Six protons and six neutrons in the 0f7/2 shell with pairing and a quadrupole force: bounds on the lowest I = 3, T = 0 level

Six protons and six neutrons occupy one j = 7/2 orbit, a finite basis of 16 states, as in the simplest model of ⁵²Fe on a ⁴⁰Ca core. In MeV,
H = −5 n₀ − 0.81 n₁ − 0.47 n₂ − 0.05 n₃ + 0.33 n₄ + 0.52 n₅ + 0.33 n₆ − 0.47 n₇,
where n_J counts the pairs of angular momentum J = 0, …, 7 (isospin 1 for even J, 0 for odd). The pair energies are those of a quadrupole–quadrupole attraction, rounded, with a further 4 MeV of attraction for J = 0. Bound E, the lowest of the two levels with total spin I = 3 and isospin T = 0.

Bounds are rounded outwards (lower ones down, upper ones up). Gaps and percentages come from the printed numbers.

⟨H⟩ depends only on the mean n_J ≥ 0, so minimizing it under any conditions that every state obeys bounds E from below. There are 12·11/2 = 66 pairs, so E ≥ 66·(−5) = −330. Written as a sum over pairs, T² fixes Y = n₀ + n₂ + n₄ + n₆ at T(T + 1)/2 + 3·12·10/8 = 45. Likewise I² fixes X = 2 n₁ + 6 n₂ + 12 n₃ + 20 n₄ + 30 n₅ + 42 n₆ + 56 n₇ at I(I + 1) + 12·10·j(j + 1) = 12 + 1890 = 1902. These sum rules give −142.74, at n₀ = 194/7, n₆ = 121/7 and n₇ = 21.

The square of the rank-k multipole operator (k = 2, …, 7) can't be negative. Recoupled into pairs, it is G_k = 12 + 2 Σ R_k(J) n_J ≥ 0, with R_k(J) = −8(−1)^J{7/2 7/2 J; 7/2 7/2 k} (a 6j symbol). The isovector one (k ≥ 1) is G′_k = 36 + 2 (Σ_(J even) − 3 Σ_(J odd)) R_k(J) n_J ≥ 0. The four holes form pairs too. In a channel of w = 2J + 1 (singlet) or 3(2J + 1) (triplet) states, reordering the operators counts h_J = n_J + w(1 − 2·12/16) ≥ 0 of them, so n₀ ≥ 3/2, n₁ ≥ 3/2, n₂ ≥ 15/2, n₃ ≥ 7/2, n₄ ≥ 27/2, n₅ ≥ 11/2, n₆ ≥ 39/2 and n₇ ≥ 15/2. The SO(5) quasi-spin Casimir gives n₀ = [(12 − v)(10 − v)/4 + t(t + 1)]/8 at seniority v and reduced isospin t. State counting allows (v, t) = (4, 0), so n₀ = 3/2.

Of these 22 inequalities the minimum violates 14. Each step imposes the violated one that raises the bound most. Only the closest runners-up are named.
1. Imposing n₀ ≤ 3/2 gives E ≥ −27.49, at n₀ = 3/2, n₂ = 367/12, n₆ = 155/12 and n₇ = 21. In its place, G₇ (which was −44) would give −73.98, G′₃ (which was −64) would give −75.91 and G₅ (which was −47) would give −79.40.
2. Imposing n₅ ≥ 11/2 gives E ≥ −18.86, at n₀ = 3/2, n₂ = 479/18, n₅ = 11/2, n₆ = 152/9 and n₇ = 31/2. In its place, G′₁ (which was −106) would give −20.85, n₄ ≥ 27/2 would give −20.89 and G₄ (which was −11) would give −21.42.
3. Imposing n₄ ≥ 27/2 gives E ≥ −12.26, at n₀ = 3/2, n₂ = 661/36, n₄ = 27/2, n₅ = 11/2, n₆ = 419/36 and n₇ = 31/2. In its place, G′₄ (which was −11) would give −13.69.
4. Imposing n₃ ≥ 7/2 gives E ≥ −7.37, at n₀ = 3/2, n₂ = 169/12, n₃ = 7/2, n₄ = 27/2, n₅ = 11/2, n₆ = 191/12 and n₇ = 12. In its place, n₆ ≥ 39/2 would give −7.76.
5. Imposing n₆ ≥ 39/2 gives E ≥ −5.32, at n₀ = 3/2, n₁ = 43/18, n₂ = 21/2, n₃ = 7/2, n₄ = 27/2, n₅ = 11/2, n₆ = 39/2 and n₇ = 173/18. In its place, G′₁ (which was −30) would give −5.46.
Now all 22 hold. The linear program's multipliers give a certificate, in which no term after the first is negative in this sector. Using Σ n_J = 66,
H = −4781/900 + (4043/900) (3/2 − n₀) + (623/540) h₅ + (961/1350) h₄ + (941/1350) h₃ + (43/75) h₆ + (17/54) (Y − 45) + (17/2700) (X − 1902) ≥ −4781/900.
Leaving out one group at a time, the linear program falls to −14.99 without seniority and to −8.09 without the hole pairs, and can spare the G′_k, the even-rank G_k or the odd-rank G_k.

Trial states in this sector bound E from above. The best I = 3, T = 0 vector in 56 determinants (0.1 s), with n_J ≈ 1.50, 2.04, 8.70, 4.08, 15.00, 6.46, 19.80, 8.42, gives E ≤ −2.56. (A state of greatest G₂ does as well, to two decimals.) The best vector's excess of 2.76 MeV over −5.32 comes from the certificate's terms (multiplier times value in the unrounded state), led by (623/540)·0.959 for h₅ (40%), (961/1350)·1.50 for h₄ (39%), (941/1350)·0.582 for h₃ (15%) and (43/75)·0.299 for h₆ (6%).

For O of the form a†a†a† (T1) or a†a†a (T2), the three-body terms of O†O + OO† ≥ 0 cancel, which leaves 37 matrix conditions on the n_J, of size ≤ 8. Step 5 violates five, above all T2 at rank 9/2 and isospin 1/2. That one implies 36 n₀ + 34 n₁ − 41 n₂ + 152 n₃ − 15 n₄ + 60 n₅ + 10 n₆ − 60 n₇ ≥ 0, where step 5 has −17, and this cut alone gives −5.23. With all 37, a minimum (uncertified) has n_J ≈ 1.50, 2.10, 10.46, 3.89, 13.50, 5.50, 19.54, 9.51.
conditions | E ≥ | gap | time
sum rules | −142.74 | 2539% | <1 ms
linear program | −5.32 | 50% | 3 ms
+ T1 | −5.32 | 50% | 30 ms
+ T2 | −5.02 | 45% | 70 ms
Gaps to the upper bound are shares of the 5.52 MeV spread of the pair energies. So −5.02 ≤ E ≤ −2.56 MeV, with the lower bound from the T2 row, whose own certificate isn't printed.

Nearby spins have these numbers of levels, two lower bounds and upper bound.
I | levels | linear program | + T1, T2 | E ≤
0 | 3 | −15.13 | −14.07 | −13.96
2 | 4 | −10.97 | −10.86 | −10.11
3 | 2 | −5.32 | −5.02 | −2.56
4 | 5 | −10.81 | −10.58 | −8.44
5 | 2 | −5.13 | −4.74 | −2.64
6 | 5 | −10.41 | −10.11 | −8.28
7 | 2 | −4.66 | −4.26 | −2.96
8 | 3 | −4.37 | −3.94 | −2.77
The lowest T = 0 level lies at or below −13.96. Run on all 11 possible spins, listed or not, the linear program proves that it has I = 0, the least bound among the rest being −10.97 at I = 2.